Pairing of 51 active spin-½ fermions in momentum shells of a periodic cube: quasi-spin bounds

Above one frozen level, the model keeps five levels at ε = 0, 1, 2, 3, 4 (in model units), with room for 6, 12, 8, 6, 24 time-reversed pairs. Of the 51 spin-½ fermions, one in level 3 stays unpaired (seniority 1), and its fixed energy 2 is left out. With p_j pairs in level j, and S₊ = Σ S_j₊ creating a pair in any state,
H = 2 p₂ + 4 p₃ + 6 p₄ + 8 p₅ − G S₊S₋, G = 0.4.
Bound the lowest energy E in this sector.

Bounds are rounded outwards (lower ones down, upper ones up), and the terms that go into them to the safe side. Gaps come from the printed numbers, unless stated otherwise.

Blocking leaves Ω = 6, 12, 7, 6, 24 places for 25 pairs. The levels are quasi-spins 3, 6, 7/2, 3, 12, with S_j₊S_j₋ = p_j(Ω_j − p_j + 1). The Fermi sea p = (6, 12, 7, 0, 0) gives E ≤ 52 − 0.4·(6·1 + 12·1 + 7·1) = 42. The total quasi-spin is ≤ 55/2, so its Casimir gives S₊S₋ ≤ 25·31 = 775 and E ≥ 52 − 0.4·775 = −258. The state φ that attains 775 fills each level to 5/11, and has energy (5/11)·280 − 310 ≤ −182.7.

Schur complement. The state φ draws 25 of 55 places without replacement, so its energy variance is (25·30/54)·[1912/55 − (280/55)²] ≤ 122.87. Orthogonal to φ the quasi-spin is ≤ 53/2, so S₊S₋ ≤ 24·30 and H ≥ 52 − 0.4·720 = −236. With φ's energy rounded down, the lower root of (−182.73 − E)(−236 − E) = 122.87 gives E ≥ −238.3.

Pair vibrations (RPA). Close the lowest three levels, with 25 pairs and energy 52. Let b = S_j₋/√Ω_j above and S_j₊/√Ω_j below. Then b†b is at most the number of excitations and [b, b†] ≤ 1, so Bogoliubov's sum of squares for true bosons, if stable, still bounds H from below. Give the bosons the coupling 0.038, and bound the other 0.362 of G by the Casimir. The modes solve
6/z + 12/(z − 2) + 7/(z − 4) + 6/(6 − z) + 24/(8 − z) = 1/0.038.
At z = 4.91 the left side is at most 1.222 + 4.124 + 7.693 + 5.505 + 7.767 < 1/0.038, so this chemical potential is stable, and the roots below that are ≤ 0.2, 2.54 and 4.91. Their shifts from the closed levels give the zero-point energy, so E ≥ 52 − (0.2 − 0) − (2.54 − 2) − (4.91 − 4) − 0.362·775 ≥ −230.2.

Barta. No off-diagonal element of H is positive, so E is at least the least local energy Hψ/ψ of any ψ > 0. With the amplitude Π x_j^p_j on each placement of the 25 pairs, Hψ/ψ = Σ 2ε_j p_j − G[25 + (Σ p_j/x_j)(Σ (Ω_j − p_j) x_j)]. For x = 1, 0.944, 0.855, 0.773, 0.713, the five lowest of the 4,969 fillings p and the highest are
(6, 12, 7, 0, 0): 52 − 0.4·(25 + 26.899·21.75) ≥ −192.03
(0, 0, 0, 1, 24): 198 − 0.4·(25 + 34.9543·27.178) ≥ −192.00
(6, 12, 6, 1, 0): 54 − 0.4·(25 + 27.0231·21.832) ≥ −191.99
(0, 0, 0, 2, 23): 196 − 0.4·(25 + 34.8454·27.118) ≥ −191.98
(6, 12, 5, 2, 0): 56 − 0.4·(25 + 27.148·21.914) ≥ −191.97
(0, 12, 1, 0, 12): 124 − 0.4·(25 + 30.712·24.324) ≥ −184.82
So E ≥ −192.03.

Two-level pieces. Write H as a sum of four pieces, each with one step of the spectrum and a share of G, so that E is at least the sum of their minima. With q pairs above level k, a piece is tridiagonal in q, for two quasi-spins that Perron–Frobenius makes maximal.
k | piece | quasi-spins | q | lowest ≥
1 | 2 q − 0.068 S₊S₋ | 3, 49/2 | 19 to 25 | −9.59
2 | 2 q − 0.108 S₊S₋ | 9, 37/2 | 7 to 25 | −52.14
3 | 2 q − 0.112 S₊S₋ | 25/2, 15 | 0 to 25 | −61.77
4 | 2 q − 0.112 S₊S₋ | 31/2, 12 | 0 to 24 | −67.19
Piece 1 has diagonal (−2.46, −1.48, −0.228, 1.296, 3.092, 5.16, 7.5) and off-diagonal −0.068·(60, √6090, √7392, √7452, √6240, √3750). Shifted by 9.59, its pivots are 7.13, 5.78, 4.49, 3.27, 2.13, 1.23, 3.0 > 0.
Summing all four, E ≥ −190.69.

The projected BCS state (S₁₊ + 0.91 S₂₊ + 0.83 S₃₊ + 0.76 S₄₊ + 0.69 S₅₊)²⁵|blocked⟩/25! has a squared norm of about 3.88×10¹⁰, the t²⁵ coefficient of (1 + t)⁶ (1 + 0.8281 t)¹² (1 + 0.6889 t)⁷ (1 + 0.5776 t)⁶ (1 + 0.4761 t)²⁴. It has ⟨p⟩ ≈ 3.44, 6.31, 3.35, 2.61, 9.29 and, from unrounded values, Σ 2ε_j⟨p_j⟩ ≤ 115.9781 and ⟨S₊S₋⟩ ≥ 760.7491, so E ≤ 115.9781 − 0.4·760.7491 ≤ −188.321. Barta's least and greatest local energies Hψ/ψ for a converged ψ > 0 (4,969 components, 0.1 s) give −188.324 ≤ E ≤ −188.323, with ⟨p⟩ ≈ 3.43, 6.31, 3.35, 2.60, 9.31. That upper bound is a gain of 230.323 on the sea, of which this projected state misses 0.00087%.

The column G = 0.4 gives the gap from each lower bound above to −188.323, as a share of that gain. The other two use their own gains, and retuned, unrounded bounds.
method | G = 0.1 | G = 0.4 | G = 1.6 | time
Casimir | 249% | 30% | 6.6% | <1 ms
Schur | 231% | 22% | 0.45% | <1 ms
bosons | 119% | 18% | 4.1% | 0.3 s
Barta | 43% | 1.6% | 0.084% | 0.1 s
two-level pieces | 29% | 1.0% | 0.053% | 80 ms